Temple and Schur bounds for Mn₄ as an open chain of 4

Site 1 is Mn³⁺ (s = 2); sites 2, 3, 4 are Mn⁴⁺ (s = 3/2). H = Σ J Sᵢ·Sⱼ over 3 bonds (model values, cm⁻¹):
J = 50 on 2–3
J = 40 on 1–2
J = 10 on 3–4
Bound E(S), the lowest energy of total spin S, and find the ground state's spin.

Bounds are rounded outwards (lower ones down, upper ones up), and the squared elements w and the terms of Schur's sum are rounded up. Errors and differences come from the printed numbers.

With S(…) summing spins, H is H₀ = 40 S(1,3)·S₂ plus V = 10 S₂·S₃ + 10 S₃·S₄. If S(1,3) and S(1,2,3) have spins a and b, H₀ has Kambe's levels ε = −20 a(a+1) + 20 b(b+1) − 75. Piece by piece,
  10 S₃·S(2,4) ≥ −10×(3/2)×(3 + 1) = −60
So V ≥ −60.

By Weyl, a sector's nth level is at least its nth ε − 60; ρ is this bound for n = 2. Its first Kambe state has ⟨H⟩ = η ≥ E, where each bond of V adds J × projection factors × the dot product of the groups it joins. V's squared elements w to other states follow from 6j symbols, and only nonzero ones are listed. Temple gives E ≥ η − Σw/(ρ − η) if η < ρ. The Schur complement gives E ≥ L if L < ρ and Σ w/(ε − 60 − L) ≤ η − L.

S = 1/2, 7 multiplets: (a, b) = (7/2, 2) at ε = −270, (5/2, 1) at −210, (5/2, 2) at −130, (3/2, 1) at −110, …
  η = −270 + 10×(3/7)×(−27/4) + 10×(9/14)×(−9/2) = −2295/7, between −327.8572 and −327.8571, and ρ = −270.
  To (5/2, 1) at −210: w = 10²×3/7 < 42.86
  To (5/2, 2) at −130: w = (4×10 − 3×10)²×3/49 < 6.123
  Temple: E ≥ −327.8572 − 48.983/57.8571 ≥ −328.704.
  Schur: L = −328.633 works, as 42.86/58.633 + 6.123/138.633 ≤ 0.731 + 0.0442 = 0.7752 ≤ 0.7758.

S = 3/2, 11 multiplets: (a, b) = (7/2, 2) at ε = −270, (5/2, 1) at −210, (3/2, 0) at −150, (7/2, 3) at −150, …
  η = −270 + 10×(3/7)×(−27/4) + 10×(9/14)×(−3) = −4455/14, between −318.21429 and −318.21428, and ρ = −270.
  To (5/2, 1) at −210: w = 10²×48/35 < 137.15
  To (7/2, 3) at −150: w = 10²×243/784 < 30.995
  To (5/2, 2) at −130: w = (2×10 − 10)²×12/49 < 24.49
  To (5/2, 3) at −10: w = 10²×3/490 < 0.61225
  Temple: E ≥ −318.21429 − 193.24725/48.21428 ≥ −322.223.
  Schur: L = −321.353 works, as 137.15/51.353 + 30.995/111.353 + 24.49/131.353 + 0.61225/251.353 ≤ 2.67074 + 0.27835 + 0.18645 + 0.00244 = 3.13798 ≤ 3.13871.

S = 5/2, 12 multiplets: (a, b) = (7/2, 2) at ε = −270, (5/2, 1) at −210, (7/2, 3) at −150, (5/2, 2) at −130, …
  η = −270 + 10×(3/7)×(−27/4) + 10×(9/14)×(−1/2) = −2115/7, between −302.1429 and −302.1428, and ρ = −270.
  To (5/2, 1) at −210: w = 10²×9/5 = 180
  To (7/2, 3) at −150: w = 10²×216/343 < 62.98
  To (5/2, 2) at −130: w = (12×10 − 10)²×1/147 < 82.32
  To (5/2, 3) at −10: w = 10²×64/5145 < 1.244
  Temple: E ≥ −302.1429 − 326.544/32.1428 ≥ −312.303.
  Schur: L = −308.199 works, as 180/38.199 + 62.98/98.199 + 82.32/118.199 + 1.244/238.199 ≤ 4.7122 + 0.6414 + 0.6965 + 0.0053 = 6.0554 ≤ 6.0561.

S = 7/2, 10 multiplets: (a, b) = (7/2, 2) at ε = −270, (7/2, 3) at −150, (5/2, 2) at −130, (3/2, 2) at −30, …
  η = −270 + 10×(3/7)×(−27/4) + 10×(9/14)×3 = −3915/14, between −279.64286 and −279.64285, and ρ = −210.
  To (7/2, 3) at −150: w = 10²×3645/5488 < 66.418
  To (5/2, 2) at −130: w = (2×10 + 10)²×12/49 < 220.41
  To (5/2, 3) at −10: w = 10²×9/686 < 1.312
  Temple: E ≥ −279.64286 − 288.14/69.64285 ≥ −283.781.
  Schur: L = −282.932 works, as 66.418/72.932 + 220.41/92.932 + 1.312/212.932 ≤ 0.91069 + 2.37174 + 0.00617 = 3.2886 ≤ 3.28914.

Diagonalization certifies −328.42040 ≤ E(1/2) ≤ −328.42039. Errors from that upper end, relative to η − E ≈ −327.8571 + 328.42039 = 0.56329, with Schur and Ritz keeping the lowest Kambe states exactly:
  Weyl: ≥ −330 (280%)
  Temple: ≥ −328.704 (50%)
  1 state: ≥ −328.633 (38%), ≤ −327.8571 (100%)
  2 states: ≥ −328.432 (2.1%), ≤ −328.375 (8.1%)
  3 states: ≥ −328.42042 (<0.01%), ≤ −328.42033 (0.011%)
Second-order perturbation theory, −327.8571 − 42.86/60 − 6.123/140 ≈ −328.615, is too low by 35% of η − E.

For other spins Weyl gives E(9/2) ≥ −210 from (7/2, 3), E(11/2) ≥ −50 from (7/2, 4), E(13/2) ≥ 150 from (7/2, 5). So S = 1/2 is lowest, by between −321.353 + 328.42039 = 7.06739 and −318.21428 + 328.4204 = 10.20612 cm⁻¹.